Densest packings on the triangular lattice that avoid given separations

The infinite triangular lattice consists of the integer points (x, y), with metric R² = x² + xy + y². Each site has an occupation n = 0 or 1. Pairs fall into symmetry classes, and no two particles may form a pair of an excluded class.

class | R² | example | pairs per site
1 | 1 | (0,0) to (1,0) | 3
2 | 3 | (0,0) to (1,1) | 3
4 | 7 | (0,0) to (2,1) | 6
6 | 12 | (0,0) to (2,2) | 3
7 | 13 | (0,0) to (3,1) | 6

Bound the greatest density θ of this hard-core gas, over all configurations, when the excluded classes are {1, 4}, {1, 2, 4}, {1, 2, 4, 6} or {1, 2, 4, 6, 7}.

An inequality that holds in every state of a small cluster can be averaged over all the cluster's symmetry images. That makes it a linear constraint on θ = ⟨n⟩ in any configuration, periodic or not. Below, a, b, c, … are the values on a cluster's sites, in order, and brackets give the classes of their pairs.

Excluding {1, 4}.
On the pair a (0,0), b (1,0) [excluded], ⟨(1−a)(1−b)⟩ = 1 − 2θ ≥ 0. Hence θ ≤ 1/2.
On the equilateral triangle a (0,0), b (1,0), c (0,1) [all pairs excluded], only one particle fits, so 1 − 3θ ≥ 0. Hence θ ≤ 1/3.
With particles only where x − y ≡ 0 mod 3 (3-site √3×√3 cell), θ = 1/3 is attained.

Excluding {1, 2, 4}.
On the rhombus a (0,0), b (1,0), c (0,1), d (1,1) [all pairs excluded], only one particle fits, so 1 − 4θ ≥ 0. Hence θ ≤ 1/4.
With particles only at (0,0), with periods (2,0), (0,2) (4-site 2×2 cell), θ = 1/4 is attained.

Excluding {1, 2, 4, 6}.
On a (1,−2), b (3,−2), c (0,−1), d (1,−1), e (2,−1), f (3,−1), g (−1,0), k (0,0), l (1,0), m (2,0), o (3,0), p (−1,1), r (0,1), s (1,1), t (2,1), u (−2,2), v (−1,2), w (1,2), β (2,2), γ (−1,3), ζ (0,3), add these lines, whose means follow the arrows:
  a + b + g + o − (c + d + e + f + r + s + u + v + w + β + γ + ζ) − 2(k + m + p + t) → −16θ
  2km + ce + df + dp + et + ku + mβ + ps + pγ + rt + tζ − (al + bl + gl + gv + lo + ow) − 2(ab + ag + bo) → 0, in a further class 3, with R² = 4
  2pt + kζ + mγ + uw + vβ − (gγ + oζ) − 2(as + br) → 0, in a further class 5, with R² = 9
  pβ + tu − (au + bβ) → 0, in a further class 7, with R² = 13
  2uβ + cζ + fγ − (aw + bv) − 2go → 0, in a further class 8, with R² = 16
  aγ + bζ − (gβ + ou) → 0, in a further class 9, with R² = 19
Over 173 allowed states the least sum is −2, so 1 − 8θ ≥ 0. Hence θ ≤ 1/8.
With particles only where 3x − y ≡ 0 mod 8 (8-site cell), θ = 1/8 is attained.

Excluding {1, 2, 4, 6, 7}.
On a (2,−1), b (3,−1), c (0,0), d (1,0), e (2,0), f (−1,1), g (0,1), k (1,1), l (3,1), m (1,2), o (2,2), p (0,3), r (1,3), add:
  6g − k − 3(a + b + c + d + e + f + m + o + p + r) → −25θ
  3(ce + dm + eo) + bk + fk + kr − 6(ag + gp) → 0, in class 3
  3(ao + cp + dr) − 9gl → 0, in class 5
Over 33 allowed states the least sum is −3, so 3 − 25θ ≥ 0. Hence θ ≤ 3/25.
With particles only at (0,0), (0,2), (3,2), with periods (5,0), (0,5) (25-site 5×5 cell), θ = 3/25 is attained.

excluded classes | sites in the largest cluster that the bound uses | upper bound | packing's density | gap relative to that density
{1, 4} | 3 | 1/3 | 1/3 | 0
{1, 2, 4} | 4 | 1/4 | 1/4 | 0
{1, 2, 4, 6} | 21 | 1/8 | 1/8 | 0
{1, 2, 4, 6, 7} | 13 | 3/25 | 3/25 | 0